Pairing of 14 active spin-½ fermions in momentum shells of a periodic square: quasi-spin bounds

Above two frozen levels, the model keeps six levels at ε = 0, 2, 3, 6, 7, 8 (in model units), with room for Ω = 4, 4, 8, 4, 4, 8 time-reversed pairs. All 14 spin-½ fermions are paired (seniority 0). With p_j pairs in level j, and S₊ = Σ S_j₊ creating a pair in any state,
H = 4 p₂ + 6 p₃ + 12 p₄ + 14 p₅ + 16 p₆ − G S₊S₋, G = 1.5.
Bound the lowest energy E in this sector.

Bounds are rounded outwards (lower ones down, upper ones up), and the terms that go into them to the safe side. Gaps come from the printed numbers, unless stated otherwise.

The levels are quasi-spins 2, 2, 4, 2, 2, 4, with S_j₊S_j₋ = p_j(Ω_j − p_j + 1). The Fermi sea p = (4, 3, 0, 0, 0, 0) gives E ≤ 12 − 1.5·(4·1 + 3·2) = −3. The total quasi-spin is ≤ 16, so its Casimir gives S₊S₋ ≤ 7·26 = 182 and E ≥ 12 − 1.5·182 = −261. The state φ that attains 182 fills each level to 7/32, and has energy (7/32)·296 − 273 ≤ −208.2.

Cauchy–Schwarz. With weights w = 0.14, 0.14, 0.24, 0.14, 0.14, 0.2 of sum 1, S₊S₋ ≤ Σ S_j₊S_j₋/w_j, so H ≥ Σ f_j(p_j) with convex f_j:
f₁ = −(1.5/0.14) p(5 − p), increments −42.9, −21.4, 0, 21.4
f₂ = 4 p − (1.5/0.14) p(5 − p), increments −38.9, −17.4, 4.0, 25.4
f₃ = 6 p − (1.5/0.24) p(9 − p), increments −44.0, −31.5, −19.0, −6.5, 6.0, 18.5, 31.0, 43.5
f₄ = 12 p − (1.5/0.14) p(5 − p), increments −30.9, −9.4, 12.0, 33.4
f₅ = 14 p − (1.5/0.14) p(5 − p), increments −28.9, −7.4, 14.0, 35.4
f₆ = 16 p − (1.5/0.2) p(9 − p), increments −44.0, −29.0, −14.0, 1.0, 16.0, 31.0, 46.0, 61.0
The 7 smallest increments end at −29.0 (next: −28.9) and give p = (1, 1, 2, 1, 0, 2), so E ≥ −42.86 − 38.86 − 75.5 − 30.86 + 0 − 73 ≥ −261.1.

Schur complement. The state φ draws 7 of 32 places without replacement, so its energy variance is (7·25/31)·[3760/32 − (296/32)²] ≤ 180.3. Orthogonal to φ the quasi-spin is ≤ 15, so S₊S₋ ≤ 6·25 and H ≥ 12 − 1.5·150 = −213. The lower root of (−208.25 − E)(−213 − E) = 180.3 gives E ≥ −224.3.

Two-level pieces. Write H as a sum of five pieces, each with one step of the spectrum and a share of G, so that E is at least the sum of their minima. With q pairs above level k, a piece is tridiagonal in q, for two quasi-spins that Perron–Frobenius makes maximal.
k | piece | quasi-spins | q | lowest ≥
1 | 4 q − 0.33 S₊S₋ | 2, 14 | 3 to 7 | −36.66
2 | 2 q − 0.195 S₊S₋ | 4, 12 | 0 to 7 | −25.74
3 | 6 q − 0.615 S₊S₋ | 8, 8 | 0 to 7 | −93.50
4 | 2 q − 0.195 S₊S₋ | 10, 6 | 0 to 7 | −31.05
5 | 2 q − 0.165 S₊S₋ | 12, 4 | 0 to 7 | −27.24
Piece 1 has diagonal (−15.06, −18.98, −21.58, −22.86, −22.82) and off-diagonal −0.33·(20, √720, √828, √616). Shifted by 36.66, its pivots are 21.6, 15.7, 10.1, 4.85, 0.0071 > 0.
Piece 2 has diagonal (−2.73, −6.19, −8.87, −10.77, −11.89, −12.23, −11.79, −10.57) and off-diagonal −0.195·(√336, √828, √1320, √1680, √1800, √1596, √1008). Shifted by 25.74, its pivots are 23.0, 19.0, 15.2, 11.7, 8.38, 5.34, 2.58, 0.33 > 0.
Piece 3 has diagonal (−43.05, −44.43, −43.35, −39.81, −33.81, −25.35, −14.43, −1.05) and off-diagonal −0.615·(√1120, √1980, √2520, 52, √2520, √1980, √1120). Shifted by 93.50, its pivots are 50.5, 40.7, 31.7, 23.7, 16.5, 10.3, 6.02, 22 > 0.
Summing all five, E ≥ −214.19.

Barta. No off-diagonal element of H is positive, so E is at least the least local energy Hψ/ψ of any ψ > 0. With the amplitude Π x_j^p_j on each placement of the 7 pairs, Hψ/ψ = Σ 2ε_j p_j − G[7 + (Σ p_j/x_j)(Σ (Ω_j − p_j) x_j)]. For x = 1, 0.9085, 0.8687, 0.7672, 0.7385, 0.7119, the five lowest of the 708 fillings p and the highest are
(0, 0, 0, 4, 3, 0): 90 − 1.5·(7 + 9.2761·21.0173) ≥ −212.94
(0, 0, 0, 3, 4, 0): 92 − 1.5·(7 + 9.3268·21.046) ≥ −212.94
(0, 0, 0, 0, 0, 7): 112 − 1.5·(7 + 9.83285·21.3183) ≥ −212.93
(4, 3, 0, 0, 0, 0): 12 − 1.5·(7 + 7.3022·19.5761) ≥ −212.93
(0, 0, 0, 0, 1, 6): 110 − 1.5·(7 + 9.7823·21.2917) ≥ −212.93
(3, 0, 0, 0, 0, 4): 64 − 1.5·(7 + 8.6188·20.454) ≥ −210.94
So E ≥ −212.94.

The projected BCS state (S₁₊ + 0.91 S₂₊ + 0.87 S₃₊ + 0.77 S₄₊ + 0.74 S₅₊ + 0.71 S₆₊)⁷|0⟩/7! has a squared norm of about 231988, the t⁷ coefficient of (1 + t)⁴ (1 + 0.8281 t)⁴ (1 + 0.7569 t)⁸ (1 + 0.5929 t)⁴ (1 + 0.5476 t)⁴ (1 + 0.5041 t)⁸. It has ⟨p⟩ ≈ 1.18, 1.02, 1.91, 0.784, 0.734, 1.37 and, from unrounded values, Σ 2ε_j⟨p_j⟩ ≤ 57.12 and ⟨S₊S₋⟩ ≥ 179.43971, so E ≤ 57.12 − 1.5·179.43971 ≤ −212.039. Barta's least and greatest local energies Hψ/ψ for a converged ψ > 0 (708 components, 40 ms) give −212.041 ≤ E ≤ −212.040, with ⟨p⟩ ≈ 1.18, 1.03, 1.91, 0.782, 0.732, 1.37. That upper bound is a gain of 209.04 on the sea, of which this projected state misses 0.00048%.

The column G = 1.5 gives the gap from each lower bound above to −212.040, as a share of that gain. The other two use their own gains, and retuned, unrounded bounds.
method | G = 0.375 | G = 1.5 | G = 6 | time
Casimir | 142% | 23% | 5.3% | <1 ms
Cauchy–Schwarz | 34% | 23% | 20% | 0.1 s
Schur | 112% | 5.9% | 0.035% | <1 ms
two-level pieces | 25% | 1.0% | 0.053% | 0.1 s
Barta | 11% | 0.43% | 0.022% | 50 ms